Ising model on the square lattice, with J₁, J₂, J₃, J₄, J₅ and J₇

The infinite square lattice consists of the integer points (x, y), with metric R² = x² + y². Each site has a spin σ = ±1, and H = Σ J σᵢσⱼ, counting each pair once, with couplings labelled by symmetry class.

class | R² | example | pairs per site
1 | 1 | (0,0) to (1,0) | 2
2 | 2 | (0,0) to (1,1) | 2
3 | 4 | (0,0) to (2,0) | 2
4 | 5 | (0,0) to (2,1) | 4
5 | 8 | (0,0) to (2,2) | 2
7 | 10 | (0,0) to (3,1) | 4

Bound the ground-state energy per site, E₀, for (J₁, J₂, J₃, J₄, J₅, J₇) = (−3, 1, 1, 1, 1, 1), (3, 1, 1, 1, 1, 1), (−5, 1, 1, −1, 1, 1) and (20, 5, 17, 14, 11, 9).

With spatial averages C = ⟨σᵢσⱼ⟩, the energy per site is E = 2J₁C₁ + 2J₂C₂ + 2J₃C₃ + 4J₄C₄ + 2J₅C₅ + 4J₇C₇. An inequality that holds in every state of a small cluster can be averaged over all the cluster's symmetry images. That makes it a linear constraint on these moments in any configuration, periodic or not. Below, a, b, c, … are the values on a cluster's sites, in order, and brackets give the classes of their pairs. Each step adds a constraint that the last optimum violates, and minimizes E again. The steps were picked from a wider search, with the final certificate known.

For (−3, 1, 1, 1, 1, 1), E = −6C₁ + 2C₂ + 2C₃ + 4C₄ + 2C₅ + 4C₇. Term by term, E ≥ −20 at the moments (C₁, C₂, C₃, C₄, C₅, C₇) = (1, −1, −1, −1, −1, −1).
On the straight row a (0,0), b (1,0), c (2,0) [ab, bc in class 1; ac in 3], ⟨(a−b+c)²⟩ = 3 − 4C₁ + 2C₃ ≥ 1, as the sum is odd, so L₁ = 1 − 2C₁ + C₃ ≥ 0. It was −2 at the last optimum; now linear programming gives E ≥ −16 at (1, −1, 1, −1, −1, −1).
On the triangle a (0,0), b (3,1), c (1,3) [bc in 5; ab, ac in 7], (a+b+c)² ≥ 1 gives L₂ = 1 + C₅ + 2C₇ ≥ 0. It was −2; now E ≥ −12 at (1, −1, 1, −1, −1, 0).
On (0,0), (1,0), (0,1) [ab, ac in 1; bc in 2], (b+c−a)² ≥ 1 gives L₃ = 1 − 2C₁ + C₂ ≥ 0. It was −2; now E ≥ −10 at (0, −1, −1, −1, −1, 0).
On (0,0), (2,0), (1,2) [ab in 3; ac, bc in 4], (a+b+c)² ≥ 1 gives L₄ = 1 + C₃ + 2C₄ ≥ 0. It was −2; now E ≥ −8 at (1, 1, 1, −1, −1, 0).
On (0,0), (2,0), (0,1) [ac in 1; ab in 3; bc in 4], (b+c−a)² ≥ 1 gives L₅ = 1 − C₁ − C₃ + C₄ ≥ 0. It was −2; now E ≥ −7 at (1/2, 0, 0, −1/2, −1, 0).
The certificate is E + 7 = (3/4)L₁ + 2L₂ + 2L₃ + (7/4)L₄ + (1/2)L₅, in which no term is negative. From above, a search of periodic cells suggests σ = −1 only where y ≡ 0, 1 mod 4 (4-site cell). Per cell 2 of 8, 4 of 8, 4 of 8, 12 of 16, 8 of 8 and 8 of 16 pairs are antiparallel, which matches the optimum, so E₀ = −7.
Relative to the ordering energy (a uniformly random configuration’s energy minus this one’s), 7, the gap went 186%, 129%, 71%, 43%, 14%, 0, and dropping one constraint reopens it to 14% (L₁), 57% (L₂), 29% (L₃), 43% (L₄) or 14% (L₅). For general couplings the multipliers are (2J₃ − 3J₁ − 6J₂ − 2J₄)/4 on L₁, 2J₇ on L₂, 2J₂ on L₃, (J₁ + 2J₂ + 2J₃ + 6J₄)/4 on L₄, (2J₄ − J₁ − 2J₂ − 2J₃)/2 on L₅ and 2J₅ − 2J₇ on (1 + C₅). Varying J₇ alone, the proof holds for 0 ≤ J₇ ≤ 1.

For (3, 1, 1, 1, 1, 1), E = 6C₁ + 2C₂ + 2C₃ + 4C₄ + 2C₅ + 4C₇. With L₁ to L₅, E ≥ −12 at (−1, −1, −1, 0, −1, 0).
On the sites of L₃, (a+b+c)² ≥ 1 gives L₆ = 1 + 2C₁ + C₂ ≥ 0. It was −2; now E ≥ −8 at (−1, 1, −1, 0, −1, 0).
On the sites of L₁, (a+b+c)² ≥ 1 gives L₇ = 1 + 2C₁ + C₃ ≥ 0. It was −2, but (−1, 1, 1, −1, −1, 0) still reaches −8.
On (0,0), (1,0), (3,1) [ab in 1; bc in 4; ac in 7], (a+b+c)² ≥ 1 gives L₈ = 1 + C₁ + C₄ + C₇ ≥ 0. It was −1; now E ≥ −7 at (−1/2, 0, 0, −1/2, −1, 0).
On (0,0), (1,0), (2,2) [ab in 1; bc in 4; ac in 5], (a+b+c)² ≥ 1 gives L₉ = 1 + C₁ + C₄ + C₅ ≥ 0. It was −1; now E ≥ −20/3 at (−1/3, −1/3, −1/3, −1/3, −1/3, −1/3).
On a (1,−1), b (0,0), c (1,0), d (3,1), e (0,2) [ac, bc in 1; ab in 2; be in 3; cd, ce in 4; ad in 5; ae, bd, de in 7], ⟨(a+b+c+d+e)²⟩ = 5 + 4C₁ + 2C₂ + 2C₃ + 4C₄ + 2C₅ + 6C₇ ≥ 1, so L₁₀ = 2 + 2C₁ + C₂ + C₃ + 2C₄ + C₅ + 3C₇ ≥ 0. It was −4/3; now E ≥ −5 at (−1/2, 0, 0, −1/2, 0, 0).
On a (0,0), b (1,0), c (2,0), d (0,1), e (0,2) [ab, ad, bc, de in 1; bd in 2; ac, ae in 3; be, cd in 4; ce in 5], ⟨(a+b+c+d+e)²⟩ = 5 + 8C₁ + 2C₂ + 4C₃ + 4C₄ + 2C₅ ≥ 1, so L₁₁ = 2 + 4C₁ + C₂ + 2C₃ + 2C₄ + C₅ ≥ 0. It was −1; now E ≥ −14/3 at (−2/3, 1/3, 1/3, 0, −1/3, −1/3).
The certificate is E + 14/3 = (1/6)L₂ + (1/2)L₆ + (2/3)L₈ + (1/3)L₉ + L₁₀ + (1/2)L₁₁. Take σ = −1 only where 3x + 2y ≡ 0, 1, 2 mod 6 (6-site cell). Per cell 10 of 12, 4 of 12, 4 of 12, 12 of 24, 8 of 12 and 16 of 24 pairs are antiparallel, which matches the optimum, so E₀ = −14/3.
Relative to the ordering energy, 14/3, the gap went 157%, 71%, 71%, 50%, 43%, 7.1%, 0, and dropping one constraint reopens it to 14% (L₆), 14% (L₈), 7.1% (L₉), 29% (L₁₀) or 7.1% (L₁₁). Dropping just L₂ costs nothing. The simpler choice of σ = −1 only where 2x + y ≡ 0, 1 mod 4 (4-site cell) has moments (−1/2, 0, 0, 1/2, −1, 0), so the certificate's nonzero terms are L₈ = 1 and L₁₀ = 1, and it lies (2/3)·1 + 1 = 5/3 above the lower bound.

For (−5, 1, 1, −1, 1, 1), E = −10C₁ + 2C₂ + 2C₃ − 4C₄ + 2C₅ + 4C₇. With L₁ to L₁₁, E ≥ −12 at (1, 1, 1, 1, −1, 0).
On the sites of L₈, (a−b+c)² ≥ 1 gives L₁₂ = 1 − C₁ − C₄ + C₇ ≥ 0. It was −1; now E ≥ −10 at (0, −1, −1, 1, −1, 0).
On the sites of L₉, (a−b+c)² ≥ 1 gives L₁₃ = 1 − C₁ − C₄ + C₅ ≥ 0. It was −1; now E ≥ −26/3 at (0, −1, −1, 2/3, −1/3, −1/3).
On (0,0), (3,1), (1,2) [ac, bc in 4; ab in 7], (a+b−c)² ≥ 1 gives L₁₄ = 1 − 2C₄ + C₇ ≥ 0. It was −2/3; now E ≥ −8 at (1/3, −1/3, −1/3, 1/3, −1/3, −1/3).
On a (2,−1), b (−1,0), c (0,0), d (0,1), e (1,2) [bc, cd in 1; bd, de in 2; ac, ce in 4; ad, be in 5; ab, ae in 7], ⟨(a+b−c+d+e)²⟩ = 5 − 4C₁ + 4C₂ − 4C₄ + 4C₅ + 4C₇ ≥ 1, so L₁₅ = 1 − C₁ + C₂ − C₄ + C₅ + C₇ ≥ 0. It was −2/3; now E ≥ −22/3 at (2/3, 1/3, 1/3, 0, −1/3, −1/3).
The certificate is E + 22/3 = 2L₁ + (1/3)L₂ + L₃ + (7/3)L₁₂ + (2/3)L₁₃ + L₁₅. Take σ = −1 only where y ≡ 0, 1, 2 mod 6 (6-site cell). Per cell 2 of 12, 4 of 12, 4 of 12, 12 of 24, 8 of 12 and 16 of 24 pairs are antiparallel, which matches the optimum, so E₀ = −22/3.
Relative to the ordering energy, 22/3, the gap went 64%, 36%, 18%, 9.1%, 0, and dropping one constraint reopens it to 36% (L₁), 9.1% (L₃), 16% (L₁₂), 9.1% (L₁₃) or 9.1% (L₁₅). Dropping just L₂ costs nothing. As C₂ = 1/3 − (1/3)L₂ − (1/3)L₁₂ − (2/3)L₁₃ + L₁₅, any configuration within ε of E₀ has 1/3 − ε ≤ C₂ ≤ 1/3 + ε.

For (20, 5, 17, 14, 11, 9), E = 40C₁ + 10C₂ + 34C₃ + 56C₄ + 22C₅ + 36C₇. With L₁ to L₁₅, E ≥ −158/3 at (−1/3, 1, −1/3, −1/3, −1/3, −1/3).
On a (0,0), b (2,0), c (0,1), d (1,1), e (2,1), f (0,2), g (2,2) [ac, be, cd, cf, de, eg in 1; ad, bd, df, dg in 2; ab, af, bg, ce, fg in 3; ae, bc, cg, ef in 4; ag, bf in 5], ⟨(a+b+c−d+e+f+g)²⟩ = 7 + 4C₁ − 8C₂ + 10C₃ + 8C₄ + 4C₅ ≥ 1, so L₁₆ = 3 + 2C₁ − 4C₂ + 5C₃ + 4C₄ + 2C₅ ≥ 0. It was −16/3; now E ≥ −1470/31 at (4/31, −11/31, −11/31, −10/31, −25/31, −1/31).
On a (1,−1), b (1,0), c (2,0), d (−1,1), e (0,1), f (0,2), g (2,2), add these lines, whose means follow the arrows:
  ab + bc + de + ef → 4C₁
  ac + be + df → 3C₂
  cg + fg → 2C₃
  ae + bd + bf + bg + ce + eg → 6C₄
  ad + cf → 2C₅
  af + ag + cd + dg → 4C₇
Over 2⁷ states the least sum is −3, so L₁₇ = 3 + 4C₁ + 3C₂ + 2C₃ + 6C₄ + 2C₅ + 4C₇ ≥ 0. It was −60/31; now E ≥ −38 at (0, −11/39, −1, 10/39, −1/13, −5/13).
On a (1,−1), b (0,0), c (1,0), d (2,0), e (−1,1), f (0,1), g (2,1), k (3,1), l (0,2), m (1,2), o (2,2), p (1,3), add:
  4(ac + ef + gk + mp) + 3(bc + bf + cd + dg + fl + go + lm + mo) → 40C₁
  2(ab + ad + be + cf + cg + dk + el + fm + gm + ko + lp + op) → 24C₂
  6(bd + bl + do + lo) + 2(cm + fg) → 28C₃
  5(bg + bm + cl + co + df + dm + fo + gl) + 2(af + ag + ce + ck + em + fp + gp + km) → 56C₄
  4(ae + ak + bo + dl + ep + kp) → 24C₅
  6(al + ao + bk + bp + de + dp + eo + kl) → 48C₇
Over 2¹² states the least sum is −36, so L₁₈ = 9 + 10C₁ + 6C₂ + 7C₃ + 14C₄ + 6C₅ + 12C₇ ≥ 0. It was −46/39; now E ≥ −186/5 at (−1/5, 1/5, −3/5, −1/5, 1, −3/5).
On a (1,−1), b (0,0), c (1,0), d (2,0), e (−1,1), f (0,1), g (1,1), k (2,1), l (3,1), m (0,2), o (1,2), p (2,2), r (1,3), add:
  6(ac + ef + kl + or) + 5(cg + fg + gk + go) + 2(bc + bf + cd + dk + fm + kp + mo + op) → 60C₁
  2(bg + cf + ck + dg + fo + gm + gp + ko) → 16C₂
  6(ag + eg + gl + gr) + 4(bd + bm + dp + mp) + 3(co + fk) → 46C₃
  4(af + ak + bk + bo + ce + cl + cm + cp + df + do + eo + fp + fr + km + kr + lo) → 64C₄
  4(ae + al + er + lr) + 2(bp + dm) → 20C₅
  4(am + ap + bl + br + de + dr + ep + lm) → 32C₇
Over 2¹³ states the least sum is −42, so L₁₉ = 21 + 30C₁ + 8C₂ + 23C₃ + 32C₄ + 10C₅ + 16C₇ ≥ 0. It was −16/5; now E ≥ −618/17 at (−1/17, 5/17, −7/17, −5/17, 13/17, −11/17).
On the sites of L₁₉, add:
  2(ac + bc + bf + cd + dk + ef + fm + kl + kp + mo + op + or) → 24C₁
  ab + ad + be + dl + em + lp + mr + pr − 2(bg + dg + gm + gp) → 0, in class 2
  4(bd + bm + dp + mp) + 2(co + fk) → 20C₃
  2(af + ak + bk + bo + ce + cl + cm + cp + df + do + eo + fp + fr + km + kr + lo) → 32C₄
  2(ae + al + bp + dm + er + lr) → 12C₅
  3(am + ap + bl + br + de + dr + ep + lm) → 24C₇
Over 2¹³ states the least sum is −24, so L₂₀ = 6 + 6C₁ + 5C₃ + 8C₄ + 3C₅ + 6C₇ ≥ 0. It was −6/17; now E ≥ −36 at (−1/2, 1/3, 0, 0, −1/3, −1/3).
The certificate is E + 36 = (7/4)L₁₆ + 2L₁₇ + (3/2)L₁₈ + (1/4)L₁₉ + L₂₀. Take σ = −1 only where 4x − y ≡ 0, 1, 3, 5, 8, 10 mod 12 (12-site cell). Per cell 18 of 24, 8 of 24, 12 of 24, 24 of 48, 16 of 24 and 32 of 48 pairs are antiparallel, which matches the optimum, so E₀ = −36.
Relative to the ordering energy, 36, the gap went 46%, 32%, 5.6%, 3.3%, 0.98%, 0, and dropping one constraint reopens it to 14% (L₁₆), 4.5% (L₁₇), 2.9% (L₁₈), 2.4% (L₁₉) or 0.98% (L₂₀). The simpler choice of σ = −1 only where x − y ≡ 0, 1, 3, 6 mod 8 (8-site cell) has moments (−1/2, 1/2, 0, 0, 0, −1/2), so the certificate's nonzero terms are L₁₇ = 1/2, L₁₈ = 1 and L₁₉ = 2, and it lies 2·(1/2) + (3/2)·1 + (1/4)·2 = 3 above the lower bound.

The searches whose results were kept took 0.9 s.